Casimir bounds for a Heisenberg magnet on a graph of six sites and ten bonds

Site i has spin sᵢ and spin vector Sᵢ (ħ = 1). Enclose the lowest eigenvalue E₀ of
  (a) H = 2S₁·S₂ + S₂·S₃ + S₂·S₄ + S₂·S₅ + 2S₃·S₄ + 2S₃·S₅ + 2S₃·S₆ + 2S₄·S₅ + 2S₄·S₆ + 2S₅·S₆, with spin 1 on site 1; 1/2 on sites 2, 3, 4, 5 and 6
  (b) H = 2S₁·S₂ + 2S₂·S₃ + 2S₂·S₄ + 2S₂·S₅ + S₃·S₄ + S₃·S₅ + 2S₃·S₆ + S₄·S₅ + 2S₄·S₆ + 2S₅·S₆, with all spins 1/2
  (c) H = S₁·S₂ + 2S₂·S₃ + 2S₂·S₄ + 2S₂·S₅ + S₃·S₄ + S₃·S₅ + S₃·S₆ + S₄·S₅ + S₄·S₆ + S₅·S₆, with all spins 1/2

Bounds are rounded outwards (lower ones down, upper ones up). Percentages come from the rounded numbers as printed.

(a) Giving each term its own lowest eigenvalue, E₀ ≥ −53/4. Larger blocks can do better, and the addition of angular momenta solves some of them.

If the spins of two groups of sites add up to p ≥ q, the scalar product of their spin vectors is at least −q(p + 1). Allowing stars (a site with some of its neighbours), write H as the sum of the left sides in
  2S₁·S₂ ≥ −2·(1/2)·2 = −2
  S₃·(S₂ + S₄ + S₅ + S₆) ≥ −(1/2)·3 = −3/2
  S₄·(S₂ + S₃ + S₅ + S₆) ≥ −3/2
  S₅·(S₂ + S₃ + S₄ + S₆) ≥ −3/2
  S₆·(S₃ + S₄ + S₅) ≥ −(1/2)·(5/2) = −5/4
The shared terms add up: 1 + 1 = 2 for S₃·S₄, S₃·S₅, S₃·S₆, S₄·S₅, S₄·S₆, S₅·S₆. So E₀ ≥ −31/4 = −7.75.

Over all pairs of a group with total spin S, Σ Sᵢ·Sⱼ = [S(S+1) − Σ sᵢ(sᵢ+1)]/2. Allowing fully connected groups, write H as the sum of the left sides in
  S₁·S₂ ≥ −(1/2)·2 = −1
  S₂·(S₁ + S₃ + S₄ + S₅) ≥ −(1/2)·(7/2) = −7/4
  2[S₃·S₄ + S₃·S₅ + S₃·S₆ + S₄·S₅ + S₄·S₆ + S₅·S₆] ≥ 2(0 − 4·(3/4))/2 = −3
Here 1 + 1 = 2 for S₁·S₂. So E₀ ≥ −23/4 = −5.75. Allowing bipartite blocks (two groups with every bond between them) gains nothing.

For an upper bound, take the state with
  S₁ and S₂ coupled to spin 1/2 up, with scalar product −1 and ⟨S₁ᶻ⟩ = 2/3, ⟨S₂ᶻ⟩ = −1/6
  the singlets S₃·S₅ = S₄·S₆ = −3/4
The moments follow from a rule: if spins p and q are coupled to total spin S with Sᶻ = S, the first has the mean z component [S(S+1) + p(p+1) − q(q+1)]/(2S + 2). A bond between separate factors of the state gives ⟨Sᵢᶻ⟩⟨Sⱼᶻ⟩. This gives ⟨H⟩ = 2·(−1) + 2·(−3/4) + 2·(−3/4) = −5.

Hence −5.75 ≤ E₀ ≤ −5, a gap of 15% of the trial energy's depth below the spectrum's mean (at 0). Numerically (uncertified) E₀ ≈ −5.0484, so the lower bound has 94% of the slack.

(b) Term by term, E₀ ≥ −51/4.

Allowing stars, write H as the sum of the left sides in
  (1/2)S₁·S₂ ≥ −(1/2)·(1/2)·(3/2) = −3/8
  (3/2)S₂·(S₁ + S₃ + S₄ + S₅) ≥ −(3/2)·(1/2)·3 = −9/4
  (1/2)S₃·(S₂ + S₄ + S₅ + S₆) ≥ −(1/2)·(1/2)·3 = −3/4
  (1/2)S₄·(S₂ + S₃ + S₅ + S₆) ≥ −3/4
  (1/2)S₅·(S₂ + S₃ + S₄ + S₆) ≥ −3/4
  (3/2)S₆·(S₃ + S₄ + S₅) ≥ −(3/2)·(1/2)·(5/2) = −15/8
Here 1/2 + 3/2 = 2 for S₁·S₂, S₃·S₆, S₄·S₆, S₅·S₆; 3/2 + 1/2 = 2 for S₂·S₃, S₂·S₄, S₂·S₅; 1/2 + 1/2 = 1 for S₃·S₄, S₃·S₅, S₄·S₅. So E₀ ≥ −27/4 = −6.75.

Allowing fully connected groups, write H as the sum of the left sides in
  2S₂·(S₁ + S₃ + S₄ + S₅) ≥ −2·(1/2)·3 = −3
  S₃·S₄ + S₃·S₆ + S₄·S₆ ≥ (3/4 − 3·(3/4))/2 = −3/4
  S₃·S₅ + S₃·S₆ + S₅·S₆ ≥ −3/4
  S₄·S₅ + S₄·S₆ + S₅·S₆ ≥ −3/4
Here 1 + 1 = 2 for S₃·S₆, S₄·S₆, S₅·S₆. So E₀ ≥ −21/4 = −5.25. Allowing bipartite blocks gains nothing.

For an upper bound, take the state with
  S₁ + S₃ + S₄ + S₅ (spin 2) and S₂ + S₆ (spin 1) coupled to spin 1 up, with scalar product −3 and ⟨S₁ᶻ⟩ = ⟨S₃ᶻ⟩ = ⟨S₄ᶻ⟩ = ⟨S₅ᶻ⟩ = 3/8, ⟨S₂ᶻ⟩ = ⟨S₆ᶻ⟩ = −1/4
In a group of sites at its largest spin p, Sᵢ acts as sᵢ/p times the group's spin, and an inner bond gives sᵢsⱼ. This gives ⟨H⟩ = 2·(−3/8) + 2·(−3/8) + 2·(−3/8) + 2·(−3/8) + 1/4 + 1/4 + 2·(−3/8) + 1/4 + 2·(−3/8) + 2·(−3/8) = −9/2 = −4.5.

Hence −5.25 ≤ E₀ ≤ −4.5, a gap of 17% of the trial energy's depth below the spectrum's mean (at 0). Numerically E₀ ≈ −4.6960, so the lower bound has 74% of the slack.

(c) Term by term, E₀ ≥ −39/4.

Allowing stars, write H as the sum of the left sides in
  (1/2)S₂·(S₃ + S₄ + S₅) ≥ −(1/2)·(1/2)·(5/2) = −5/8
  S₂·(S₁ + S₃ + S₄ + S₅) ≥ −(1/2)·3 = −3/2
  (1/2)S₃·(S₂ + S₄ + S₅ + S₆) ≥ −3/4
  (1/2)S₄·(S₂ + S₃ + S₅ + S₆) ≥ −3/4
  (1/2)S₅·(S₂ + S₃ + S₄ + S₆) ≥ −3/4
  (1/2)S₆·(S₃ + S₄ + S₅) ≥ −5/8
Here 1/2 + 1 + 1/2 = 2 for S₂·S₃, S₂·S₄, S₂·S₅; 1/2 + 1/2 = 1 for S₃·S₄, S₃·S₅, S₃·S₆, S₄·S₅, S₄·S₆, S₅·S₆. So E₀ ≥ −5.

Allowing fully connected groups, write H as the sum of the left sides in
  S₂·(S₁ + S₃ + S₄ + S₅) ≥ −3/2
  (1/2)[S₂·S₃ + S₂·S₄ + S₃·S₄] ≥ (1/2)(3/4 − 3·(3/4))/2 = −3/8
  (1/2)[S₂·S₃ + S₂·S₅ + S₃·S₅] ≥ −3/8
  (1/2)[S₂·S₄ + S₂·S₅ + S₄·S₅] ≥ −3/8
  (1/2)[S₃·S₄ + S₃·S₆ + S₄·S₆] ≥ −3/8
  (1/2)[S₃·S₅ + S₃·S₆ + S₅·S₆] ≥ −3/8
  (1/2)[S₄·S₅ + S₄·S₆ + S₅·S₆] ≥ −3/8
Here 1 + 1/2 + 1/2 = 2 for S₂·S₃, S₂·S₄, S₂·S₅; 1/2 + 1/2 = 1 for S₃·S₄, S₃·S₅, S₄·S₅, S₃·S₆, S₄·S₆, S₅·S₆. So E₀ ≥ −15/4 = −3.75. Allowing bipartite blocks gains nothing.

For an upper bound, take the state with
  S₂ + S₆ (spin 1) and S₃ + S₄ + S₅ (spin 3/2) coupled to spin 1/2 up, with scalar product −5/2 and ⟨S₂ᶻ⟩ = ⟨S₆ᶻ⟩ = −1/6, ⟨S₃ᶻ⟩ = ⟨S₄ᶻ⟩ = ⟨S₅ᶻ⟩ = 5/18
  S₁ᶻ = 1/2
This gives ⟨H⟩ = (1/2)·(−1/6) + 2·(−5/12) + 2·(−5/12) + 2·(−5/12) + 1/4 + 1/4 − 5/12 + 1/4 − 5/12 − 5/12 = −37/12 ≤ −3.0833.

Hence −3.75 ≤ E₀ ≤ −3.0833, a gap of 22% of the trial energy's depth below the spectrum's mean (at 0). Numerically E₀ ≈ −3.1542, so the lower bound has 89% of the slack.